A spin-6 Bose gas with collision energies 2, 2, 2, 4, 8, 0, 3: bounds for all particle numbers

N bosons of spin f = 6 share one spatial mode, so each has 13 states. With n_F the number of pairs of total spin F = 0, 2, 4, 6, 8, 10, 12,
H = 2 n₀ + 2 n₂ + 2 n₄ + 4 n₆ + 8 n₈ + 3 n₁₂.
Bound the ground-state energy E_N for every N, and the energy per pair e = lim 2E_N/N².

Bounds are rounded outwards (lower ones down, upper ones up).

The energy per pair is linear in the fractions x_F of pairs with each F, and any condensate bounds it from above. In one Zeeman state the x_F are squared Clebsch–Gordan coefficients, and the energies are about 3 for |6⟩, 1.565 for |5⟩, 3.937 for |4⟩, 3.563 for |3⟩, 3.136 for |2⟩, 3.016 for |1⟩ and 2.985 for |0⟩. The lowest has x = (0, 0, 0, 0, 0, 11/23, 12/23) and the energy 36/23. Among all superpositions of two Zeeman states, the following have the two lowest interior minima. The state √p |6⟩ + √(1 − p) |3⟩ has at most 3 p² + 3.5627 (1 − p)² + (30/23) p(1 − p), which is at most 1.952 at p = 0.554. The state √p |6⟩ + √(1 − p) |2⟩ has at most 3 p² + 3.1360 (1 − p)² + (9806/3059) p(1 − p), which is at most 2.334 at p = 0.523. A search over all 13 amplitudes finds nothing below the best of these, so e ≤ 1.566, with x ≈ (0, 0, 0, 0, 0, 0.478, 0.522).

For k = 1, …, 12, the rank-k multipole's square, N + 2 Σ R_k(F) n_F with the 6j symbol R_k(F) = 13{6 6 F; 6 6 k}, isn't negative. So G_k = Σ R_k(F) x_F ≥ −1/(N − 1), which tends to 0. Minimizing over the x_F under such conditions bounds e from below. Start from e ≥ 0 at x₁₀ = 1, and each time impose the violated one that gains most.
1. G₃ = (−308 x₀ − 184 x₂ + 19 x₄ + 140 x₆ + 58 x₈ − 132 x₁₀ + 121 x₁₂)/308 is −3/7 there. Imposing G₃ ≥ 0 gives e ≥ 1.565, at x₁₀ = 11/23 and x₁₂ = 12/23. In its place, G₂ (which was −0.36) would give 0.526 and G₄ (which was −0.034) would give 0.065.
All 12 now hold. As Σ x_F = 1,
2 x₀ + 2 x₂ + 2 x₄ + 4 x₆ + 8 x₈ + 3 x₁₂ = 36/23 + (84/23) G₃ + (94/23) x₀ + (662/253) x₂ + (53/253) x₄ + (196/253) x₆ + (1454/253) x₈,
so for every N, (36/23) N(N − 1) − (84/23) N ≤ 2E_N ≤ (36/23) N(N − 1).

The two sides meet: e = 36/23, against a mean of 293/91 over all pair states. So the condensate |5⟩ is a global minimum, and any other also has G₃ = x₀ = x₂ = x₄ = x₆ = x₈ = 0. Unrounded, the best condensate has, for k ≤ 8, G₁ ≈ 0.60, G₂ ≈ 0.16, G₃ = 0, G₄ ≈ 0.092, G₅ ≈ 0.21, G₆ ≈ 0.21, G₇ ≈ 0.14, G₈ ≈ 0.061.

At finite N, the bounds on E_N are:
N | ≥ (same certificate) | ≥ (linear program at this N) | ≤ (diagonalization) | ≤ (condensate)
4 | 2.0 | 2.0 | 6.3 | 9.4
5 | 6.5 | 6.5 | 11.8 | 15.7
6 | 12.5 | 12.5 | 18.8 | 23.5
8 | 29.2 | 29.2 | 37.6 | 43.9
9 | 39.9 | 39.9 | 49.4 | 56.4